A spin-3 Bose gas with collision energies 0, 1, 5, 4: bounds for all particle numbers

N bosons of spin f = 3 share one spatial mode, so each has 7 states. With n_F the number of pairs of total spin F = 0, 2, 4, 6,
H = n₂ + 5 n₄ + 4 n₆.
Bound the ground-state energy E_N for every N, and the energy per pair e = lim 2E_N/N².

Bounds are rounded outwards (lower ones down, upper ones up). Gaps and percentages come from the printed numbers.

The energy per pair is linear in the fractions x_F of pairs with each F, and any condensate bounds it from above. In one Zeeman state the x_F are squared Clebsch–Gordan coefficients, and the energies are about 4 for |3⟩, 4.455 for |2⟩, 3.403 for |1⟩ and 3.091 for |0⟩. The lowest has x = (1/7, 4/21, 18/77, 100/231). Among all superpositions of two Zeeman states, the following have the two lowest interior minima. The state √p |3⟩ + √(1 − p) |−3⟩ has 4 p² + 4 (1 − p)² + (183/77) p(1 − p), which is 799/308 ≤ 2.595 at p = 1/2. The state √p |1⟩ + √(1 − p) |−1⟩ has (262/77) p² + (262/77) (1 − p)² + (49/11) p(1 − p), which is 867/308 ≤ 2.815 at p = 1/2. A search over all 7 amplitudes finds nothing below the best of these, so e ≤ 2.595, with x ≈ (0.143, 0.298, 0.058, 0.501).

For k = 1, …, 6, the rank-k multipole's square, N + 2 Σ R_k(F) n_F with the 6j symbol R_k(F) = 7{3 3 F; 3 3 k}, isn't negative. So G_k = Σ R_k(F) x_F ≥ −1/(N − 1), which tends to 0. Minimizing over the x_F under such conditions bounds e from below. Start from e ≥ 0 at x₀ = 1, and each time impose the violated one that gains most.
1. G₁ = (−12 x₀ − 9 x₂ − 2 x₄ + 9 x₆)/12 is −1 there. Imposing G₁ ≥ 0 gives e ≥ 2.285, at x₀ = 3/7 and x₆ = 4/7. In its place, G₃ (which was −1.0) would give 0.857 and G₅ (which was −1.0) would give 0.705.
2. G₃ = (−6 x₀ + x₂ + x₄ + x₆)/6 is −1/3 there. Imposing G₃ ≥ 0 gives e ≥ 2.428, at x₀ = 1/7, x₂ = 1/3 and x₆ = 11/21. In its place, G₅ (which was −0.42) would give 2.428.
All 6 now hold. As Σ x_F = 1,
x₂ + 5 x₄ + 4 x₆ = 17/7 + 2 G₁ + (3/7) G₃ + (17/6) x₄,
so for every N, (17/7) N(N − 1) − (17/7) N ≤ 2E_N ≤ (799/308) N(N − 1).

Unrounded, the best condensate has G₁ = 0, G₂ ≈ 0.42, G₃ = 0, G₄ ≈ 0.045, G₅ = 0, G₆ ≈ 0.27. With its energy rounded up to 2.595, the excess of 0.167 over 2.428 comes from the certificate's terms (multiplier times value in the unrounded state), led by (17/6)·0.0584 for x₄ (99%). The other 1% is rounding.

Any q of the bosons have at least the q-particle ground energy, so that energy per pair also bounds e. It can be taken for the plain H, or after subtracting the best multiples of the G_k.
q | levels | e ≥, plain | e ≥, with G_k | gap | time
2 | 4 | 0.000 | 2.428 | 16% | <1 ms
3 | 8 | 1.669 | 2.472 | 12% | 70 ms
4 | 18 | 1.669 | 2.492 | 9.8% | 0.1 s
6 | 58 | 2.032 | 2.519 | 7.3% | 0.2 s
8 | 151 | 2.191 | 2.541 | 5.2% | 0.3 s
12 | 676 | 2.337 | 2.557 | 3.6% | 1 s
Gaps are shares of 51/14 − 2.595, the gain over the mean pair energy. So 2.557 ≤ e ≤ 2.595, with the lower bound from the row q = 12, whose own certificate isn't printed. With the energy capped at that upper bound, the linear program proves that the optimal condensate has 0.116 ≤ x₀ and a spin per boson, √(12 G₁), of at most 0.98.

At finite N, the bounds on E_N are:
N | ≥ (same certificate) | ≥ (linear program at this N) | ≤ (diagonalization) | ≤ (condensate)
8 | 58.2 | 58.2 | 61.4 | 72.7
9 | 76.5 | 76.5 | 82.1 | 93.4
12 | 145.7 | 145.7 | 154.3 | 171.3
16 | 272.0 | 272.0 | 288.7 | 311.3
24 | 641.1 | 641.1 | 682.0 | 716.0